Closed-form bounds for a benzenoid C₃₀H₁₆ hydrocarbon of eight rings in the Hubbard model

The molecule is C₃₀H₁₆, with the SMILES c1ccc2c(c1)cc1ccc3ccc4c5cccc6cccc(c7cc2c1c3c47)c65. Its 30 carbons, numbered in that order, have one π orbital each, and the 37 bonds are 1–2–3–4–5–6, 7–8–…–29, 1–6, 4–26, 5–7, 8–27, 11–28, 14–29, 15–30, 19–30, 23–30 and 24–29. The Hamiltonian is H = −t Σ hᵢⱼ + U Σ nᵢ↑nᵢ↓, where hᵢⱼ = Σσ (c†ᵢσ cⱼσ + h.c.) hops along a bond. Here t = 1 and U = 4, so energies are in units of t.

We bracket E₀, the lowest energy of this finite lattice model with 30 π electrons, from the bond graph and its spectrum. Working figures are rounded, while bounds come from interval arithmetic.

Bounds are rounded outwards (lower ones down, upper ones up), and working figures to the nearest. Gaps and percentages come from the printed bounds, and a percentage after “at least” is rounded down.

The graph is bipartite, with the 15 atoms 1, 3, 5, 8, 10, 12, 14, 16, 18, 20, 22, 24, 26, 28 and 30 on one sublattice and 15 on the other, so by Lieb's theorem the ground state has spin 0. Its adjacency matrix A has no zero eigenvalues, and the eigenvalues are ±x, where y = x² solves y¹⁵ − 37y¹⁴ + 608y¹³ − … − 729 = 0. So x = 2.6642, 2.4219, 2.1786, 1.8974, 1.8591, 1.6430, 1.4906, 1.2714, 1.1973, 1.1173, 1, 0.9077, 0.7988, 0.6959 and 0.2590. Dropping the repulsion gives E₀ ≥ −2Σx ≥ −42.805.

At half filling the repulsion equals 2Σ(nᵢ − 1)². Give each atom all of its repulsion and half of each hop. Its d neighbours act as one orbital with hopping √d/2, so that star's lowest energy is 1 − √(1 + d). With 16 of degree 2 and 14 of degree 3, E₀ ≥ −16×0.7321 − 14×1.0000 = −25.7136.

Langer and Mattis's bound splits H − 30 by spin, into two copies of Tσ + Σsᵢ(nᵢσ − ½), where Tσ is one spin's hopping and sᵢ = 2nᵢ,−σ − 1 = ±1 is conserved. With s the diagonal matrix of those signs, each is at least −½tr√(A² + 1 − (As + sA)). Changing sign on one sublattice reverses only the last term, so by concavity it can be dropped:
E₀ ≥ 30 − tr√(A² + 1) ≈ 30 − 2(2.8457 + 2.6202 + 2.3971 + 2.1448 + 2.1110 + 1.9234 + 1.7950 + 1.6175 + 1.5600 + 1.4995 + 1.4142 + 1.3505 + 1.2799 + 1.2183 + 1.0330) = −23.6202, and the certified bound is E₀ ≥ −23.621.

For upper bounds, let the two spins fill the negative levels of −A with opposite staggered potentials ±Δ. At Δ = 1.5, with ω = √(x² + Δ²), each eigenvalue ±x contributes −x²/ω to the hopping energy and Δ/ω to the total staggered moment.

x | eigenvalues | ω | x²/ω | Δ/ω
2.6642 | 2 | 3.0574 | 2.3216 | 0.4906
2.4219 | 2 | 2.8488 | 2.0590 | 0.5265
2.1786 | 2 | 2.6451 | 1.7944 | 0.5671
1.8974 | 2 | 2.4187 | 1.4885 | 0.6202
1.8591 | 2 | 2.3888 | 1.4469 | 0.6279
1.6430 | 2 | 2.2247 | 1.2134 | 0.6742
1.4906 | 2 | 2.1147 | 1.0507 | 0.7093
1.2714 | 2 | 1.9663 | 0.8221 | 0.7629
1.1973 | 2 | 1.9193 | 0.7469 | 0.7815
1.1173 | 2 | 1.8704 | 0.6674 | 0.8020
1.0000 | 2 | 1.8028 | 0.5547 | 0.8320
0.9077 | 2 | 1.7533 | 0.4699 | 0.8555
0.7988 | 2 | 1.6994 | 0.3755 | 0.8827
0.6959 | 2 | 1.6536 | 0.2929 | 0.9071
0.2590 | 2 | 1.5222 | 0.0441 | 0.9854

The hopping energy is −30.6960, and the moment per atom is m = 0.73499. Each atom's double occupancy is (1 − mᵢ²)/4, and uneven moments only lower the total, so this spin-density wave's repulsion is at most 30(1 − m²) ≈ 13.7937, and E₀ ≤ −16.902. A self-consistent unrestricted determinant reaches −16.953, with |n↑ − n↓| = 0.78 (7), 0.77 (6, 9, 10, 12, 16, 18, 20, 22, 25), 0.76 (1, 2, 3, 13, 17, 21), 0.68 (4, 14, 15, 23, 24) and 0.67 (5, 8, 11, 19, 26, 27, 28, 29, 30) on the atoms in brackets.

The free determinant Φ can also be mixed with Σ(nᵢ↑ − ½)(nᵢ↓ − ½)Φ. Φ's bond orders pᵢⱼ = (sign A)ᵢⱼ run from 0.419 on 23–24 to 0.775 on 9–10. Before rounding, they have Σp⁴ = 4.775 over all pairs and Σp³ = 7.606 over bonds. By Wick's theorem the new state has norm² v = (30 + 2×4.775)/16 = 2.472, and lies (42.804 + 2×7.606)/(4v) = 5.867 above Φ. This two-state mixture has about −12.804 + 2.9335 − √(2.9335² + 16v), and gives E₀ ≤ −16.810.

A product of singlets puts the six-electron ground state on the hexagons {1, 2, 3, 4, 5, 6}, {11, 12, 13, 14, 28, 29} and {15, 16, 17, 18, 19, 30} (at most −3.6687 each) and the two-electron one on 7–8, 9–10, 20–21, 22–23, 24–25 and 26–27 (2 − √8 = −0.8284 each). The other 13 bonds average to zero, so E₀ ≤ −15.976.

With the unrestricted determinant, −23.621 ≤ E₀ ≤ −16.953, a gap of 39% of that state's binding energy from separate atoms. A matrix-product state of bond dimension 200 reaches −20.340, so at least 50% of that gap is on the upper side. Redoing the closed-form constructions at other U, with Δ retuned (to 0, the free determinant, for U ≤ 2), gives:

U | E₀ ≥ | ≤ spin-density wave | ≤ two-state mixture | ≤ product of singlets | gap to the best of these
0.5 | −39.282 | −39.054 | −39.158 | −32.418 | 0.32%
1 | −36.179 | −35.304 | −35.699 | −29.172 | 1.3%
2 | −31.002 | −27.804 | −29.171 | −23.644 | 6.3%
8 | −15.425 | −9.021 | 7.214 | −8.977 | 71%
16 | −8.733 | −4.595 | 54.803 | −4.658 | 87%